Ground state of 26 particles with the Riesz repulsion 1/r⁶ in a 3D harmonic trap

26 identical classical particles move in 3 dimensions, each with the energy U = ρ²/2 at distance ρ from the centre. Each of the 325 pairs adds v = 1/r⁶, with r the straight-line distance. Enclose the lowest energy E₀ over all configurations.

Bounds are rounded outwards (lower ones down, upper ones up). Gaps come from the printed bounds, and shares of the gap are rounded so that they add up.

The tangent in r² at r = 1.88 gives v ≥ 0.090596 − 0.019225r² (rounded outwards). As Σ_pairs r² ≤ 26 Σρ², each particle is left with U − 0.49985ρ² ≥ 0, and E₀ ≥ 29.4.

The best of 600 numerical descents (point group Td), with its particles grouped by ρ, and with distances and energies from the unrounded positions:
particles | ρ | nearest r | ΣU | Σv within
4 | 0.789 | 1.289 | 1.247 | 1.307
22 | 1.56 to 1.98 | 1.33 to 1.43 | 37.433 | 6.554
Pairs between rows add 5.032. The total, verified and rounded up, gives E₀ ≤ 51.58.

Let K(x, x′) = Σ_m K_m(ρ, ρ′) P_m(cos γ), with Legendre polynomials of the angle γ at the centre. If each K_m is a positive semidefinite form in a few functions of ρ, then Σ_ij K, with i = j included, is a sum of squares. Subtracting it and sharing the one-body terms among the pairs gives E₀ ≥ 325 min [v − 2K(x, x′) + W(x) + W(x′)] with W = [U − K(x, x)]/25. With functions adapted to the trial configuration above, a semidefinite program picks K at sampled positions, and the minimum is then bounded rigorously on small cells, and far out by the growth of U. Its dual, the relaxed optimum, is a pair distribution that no configuration need have. The table gives its (uncertified) particle count and mean ρ in zones cut midway between the rows above. Gaps are relative to 26a|v′(a)| = 28.2, with a = 1.33 the median nearest distance.
functions for m = 0, 1, … | relaxed optimum | lower bound | gap | seconds
3 1 1 1 | 18.71 at 1.04, 7.29 at 1.89 | 32.8 | 67% | 4.7
4 2 2 1 1 1 | 3.38 at 0.51, 22.62 at 1.62 | 42.90 | 31% | 4.7
5 3 3 2 2 1 1 1 | 4.28 at 0.81, 21.72 at 1.77 | 49.12 | 8.7% | 4.8
6 4 4 3 3 2 2 1 1 1 | 4.79 at 0.86, 21.21 at 1.84 | 50.81 | 2.7% | 6.9
6 5 4 4 3 3 3 2 2 1 1 1 1 | 4.22 at 0.81, 21.78 at 1.84 | 51.13 | 1.6% | 6.7

Of the best kernel's gap of 0.45 (with shares from unrounded values), 18% is the trial's Σ_ij K, led by m = 7 (8%) and m = 3 (6%). Passing from sampled positions to whole cells loses 20%, and the rest is pairs above the minimum.

The number n of particles with ρ < 1.1875 is 4 in the trial and 4.22 in the best kernel's relaxed optimum. Once n is fixed, pairs with two, one or no particles there can have separate minima. For n = 4 a new kernel gives 6 × 0.15224 + 88 × 0.15722 + 231 × 0.15767 ≥ 51.17. One more kernel is made for n = 0 to 3 together and one for n = 5 to 26 together (19 s in all), and each n takes the best bound from any kernel, the earlier ones included:
n | E, at least
0 | 51.42
1 | 51.38
2 | 51.31
3 | 51.23
4 | 51.17
5 | 51.20
6 | 51.26
7 | 51.32
8 | 51.39
9 | 51.46
10 | 51.53
11 to 26 | 51.61
Bounds above 51.58 rule out all but n = 0 to 10 for a ground state. In all, 51.17 ≤ E₀ ≤ 51.58, a gap of 1.5% against the tangent's 79%.